Casimir bounds for a Heisenberg magnet on a star with three arms

Site i has spin sᵢ and spin vector Sᵢ (ħ = 1). Enclose the lowest eigenvalue E₀ of
  (a) H = 2S₁·S₂ + 3S₁·S₃ + 3S₁·S₄, with all spins 1/2
  (b) H = S₁·S₂ + S₁·S₃ + S₁·S₄, with all spins 3/2
  (c) H = 2S₁·S₂ + S₁·S₃ + S₁·S₄, with all spins 3/2

Bounds are rounded outwards (lower ones down, upper ones up). Percentages come from the rounded numbers as printed.

(a) Giving each term its own lowest eigenvalue, E₀ ≥ −6. Larger blocks can do better, and the addition of angular momenta solves some of them.

If the spins of two groups of sites add up to p ≥ q, the scalar product of their spin vectors is at least −q(p + 1). Allowing stars (a site with some of its neighbours), write H as the sum of the left sides in
  S₁·(S₃ + S₄) ≥ −(1/2)·2 = −1
  2S₁·(S₂ + S₃ + S₄) ≥ −2·(1/2)·(5/2) = −5/2
The shared terms add up: 1 + 2 = 3 for S₁·S₃, S₁·S₄. So E₀ ≥ −7/2 = −3.5.

For an upper bound, take the state with
  S₂ + S₃ + S₄ (spin 3/2) and S₁ coupled to spin 1 up, with scalar product −5/4 and ⟨S₁ᶻ⟩ = −1/4, ⟨S₂ᶻ⟩ = ⟨S₃ᶻ⟩ = ⟨S₄ᶻ⟩ = 5/12
In a group of sites at its largest spin p, Sᵢ acts as sᵢ/p times the group's spin, and an inner bond gives sᵢsⱼ. The moments follow from a rule: if spins p and q are coupled to total spin S with Sᶻ = S, the first has the mean z component [S(S+1) + p(p+1) − q(q+1)]/(2S + 2). This gives ⟨H⟩ = 2·(−5/12) + 3·(−5/12) + 3·(−5/12) = −10/3 ≤ −3.3333.

Hence −3.5 ≤ E₀ ≤ −3.3333, a gap of 5.0% of the trial energy's depth below the spectrum's mean (at 0). Numerically (uncertified) E₀ ≈ −3.3860, so the lower bound has 68% of the slack.

(b) Term by term, E₀ ≥ −45/4.

Allowing stars, write H as the sum of the left sides in
  S₁·(S₂ + S₃ + S₄) ≥ −(3/2)·(11/2) = −33/4
So E₀ ≥ −33/4 = −8.25.

For an upper bound, take the state with
  S₁ and S₂ + S₃ + S₄ (spin 9/2) coupled to spin 3 up, with scalar product −33/4 and ⟨S₁ᶻ⟩ = −9/8, ⟨S₂ᶻ⟩ = ⟨S₃ᶻ⟩ = ⟨S₄ᶻ⟩ = 11/8
This gives ⟨H⟩ = −11/4 − 11/4 − 11/4 = −33/4 = −8.25. The bounds meet, so E₀ = −33/4 = −8.25.

(c) Term by term, E₀ ≥ −15.

Allowing stars, write H as the sum of the left sides in
  S₁·S₂ ≥ −(3/2)·(5/2) = −15/4
  S₁·(S₂ + S₃ + S₄) ≥ −33/4
Here 1 + 1 = 2 for S₁·S₂. So E₀ ≥ −12.

For an upper bound, take the state with
  S₂ + S₃ + S₄ (spin 9/2) and S₁ coupled to spin 3 up, with scalar product −33/4 and ⟨S₁ᶻ⟩ = −9/8, ⟨S₂ᶻ⟩ = ⟨S₃ᶻ⟩ = ⟨S₄ᶻ⟩ = 11/8
This gives ⟨H⟩ = 2·(−11/4) − 11/4 − 11/4 = −11.

Hence −12 ≤ E₀ ≤ −11, a gap of 9.1% of the trial energy's depth below the spectrum's mean (at 0). Numerically E₀ ≈ −11.2005, so the lower bound has 80% of the slack.